Barta bounds for the 4dσ level of NC¹²⁺ at R = 2

An electron in ℝ³ has H = −½Δ − 7/r_A − 6/r_B in atomic units, with A and B fixed 2 apart. With ξ = (r_A+r_B)/2 and η = (r_B−r_A)/2, 4dσ is f(ξ)g(η), where f has one node and g has 2 nodes. We enclose its energy E without any integral.

Bounds are rounded outwards (lower ones down, upper ones up). Gaps come from the printed bounds.

For E = −(1/2)p², 2r_Ar_B(H−E) acts on fg as the sum of
X = −(ξ²−1)∂² − 2ξ∂ + p²(ξ²−1) − 26ξ and Y = −(1−η²)∂² + 2η∂ + p²(1−η²) − 2η.
X's second eigenvalue α and Y's third β grow with p and cancel at 4dσ, so α + β ≥ 0 at some p proves E ≥ −(1/2)p². Barta's inequality, applied between the nodes, keeps them within the ranges of Xf/f and Yg/g for trial functions with the right numbers of nodes. These ratios have poles unless Xf and Yg vanish at the nodes.

From below, take p = 3.39, t = (ξ−1)/(ξ+1) in [0,1), and f = (ξ+1)^(2.84) e^(−3.39ξ)h(t). Then Xf/f has the term (6.78×3.84 − 26)ξ ≥ 0.0352, and the rest is −22.095 − 8.066t − [t(1−t)²h″ + (1 − 9.88t − 4.68t²)h′]/h. Put h = (t−0.1)exp(∫v dt) with v ≈ 0.215, which makes Xf vanish at 0.1. That makes the rest
−12.310 − 0.493t + 0.668t² − 0.046t³,
whose turning and end values are −12.310 at t = 0, −12.403 at 0.38 and −12.181 at 1. Adding the ξ term's 0.0352, α ≥ −12.37.
Put g = (η+0.76)(η−0.8)exp(∫v dη) with v = ℓ + (η+0.76)(η−0.8)(−0.3), where ℓ ≈ 0.176 + 1.756η has the least degree that makes Yg vanish at −0.76 and 0.8. Then Yg/g = 11.492 − 2η − 11.492η² − (1−η²)(1.897 + 0.669η + 2.911η² − 1.061η³ + 0.09η⁴) + 2η(0.359 + 1.768η − 0.3η²) − (−3.242 − 2.046η − 7.048η² + 1.2η³), the last bracket coming from differentiating the factor (η+0.76)(η−0.8). That is
12.838 + 0.095η − 1.922η² − 0.071η³ + 2.821η⁴ − 1.061η⁵ + 0.09η⁶,
whose turning and end values are 14.863 at η = −1, 12.527 at −0.52, 12.839 at 0.02, 12.448 at 0.70 and 12.790 at 1. So β ≥ 12.44, α + β ≥ 0.07, and E ≥ −(1/2)(3.39)² ≥ −5.75. Here and below, coefficients are shown rounded, but each step and value uses the exact ones.

From above, take p = 3.32, and f = (ξ+1)^(2.91) e^(−3.32ξ)h(t). Then Xf/f has the term (6.64×3.91 − 26)ξ ≤ −0.0376, and the rest is −22.232 − 8.468t − [t(1−t)²h″ + (1 − 9.46t − 4.82t²)h′]/h. Put h = (t−0.104)exp(∫v dt) with v ≈ 0.215, which makes Xf vanish at 0.104. That makes the rest
−12.832 − 0.840t + 0.700t² − 0.046t³,
whose turning and end values are −12.832 at t = 0, −13.095 at 0.64 and −13.018 at 1. Adding the ξ term's −0.0376, α ≤ −12.87.
Put g = (η+0.71)(η−0.8)exp(∫v dη) with v = ℓ + (η+0.71)(η−0.8)(−0.26), where ℓ ≈ 0.326 + 1.543η has the least degree that makes Yg vanish at −0.71 and 0.8. Then Yg/g = 11.022 − 2η − 11.022η² − (1−η²)(1.790 + 0.963η + 2.206η² − 0.814η³ + 0.068η⁴) + 2η(0.474 + 1.566η − 0.26η²) − (−3.371 − 2.621η − 6.218η² + 1.04η³)
= 12.603 + 0.605η − 2.089η² + 0.217η³ + 2.139η⁴ − 0.814η⁵ + 0.068η⁶,
whose turning and end values are 12.713 at η = −1, 11.739 at −0.69, 12.649 at 0.16, 12.462 at 0.69 and 12.729 at 1. So β ≤ 12.73, α + β ≤ −0.14, and E ≤ −(1/2)(3.32)² ≤ −5.51.

At p = 3.39, α's floor −12.37 becomes −21.86 with the node 0.1 at 0.09 and −13.80 with the node 0.1 at 0.11. At p = 3.39, β's floor 12.44 becomes 11.92 with the node −0.76 at −0.81, 11.88 with the node −0.76 at −0.71, 9.70 with the node 0.8 at 0.75, 11.40 with the node 0.8 at 0.85 and 11.81 without the coefficient −0.3. Without (ξ+1)^(2.84), Xf/f would fall like −19.22ξ and give no bound.

Tuning p, the nodes and the polynomials in the two exponents, of the listed degrees in t and η, gives these bounds on E. It starts from a fit to the finite-difference results below. The slack is how far the floors lie under α and β at the true p.
degrees | lower | upper | gap/(−E) | slack under α, β | time
1, 2 | −5.74 | −5.52 | 3.9% | 0.01, 0.4 | 80 ms
1, 3 | −5.71 | −5.56 | 2.7% | 0.01, 0.3 | 90 ms
2, 4 | −5.634 | −5.612 | 0.39% | 0.002, 0.04 | 90 ms
2, 5 | −5.6285 | −5.6196 | 0.16% | 0.002, 0.02 | 80 ms
3, 6 | −5.6256 | −5.6229 | 0.048% | 1×10⁻⁵, 0.006 | 80 ms
4, 8 | −5.62434 | −5.62405 | 0.0052% | 1×10⁻⁶, 0.0006 | 0.1 s
5, 10 | −5.624202 | −5.624172 | 0.00053% | <10⁻⁶, 5×10⁻⁵ | 0.1 s

Finite differences, uncertified, give E ≈ −5.62419 and α = −β ≈ −12.67, with f vanishing at t ≈ 0.103 and g vanishing at η ≈ −0.719 and 0.800.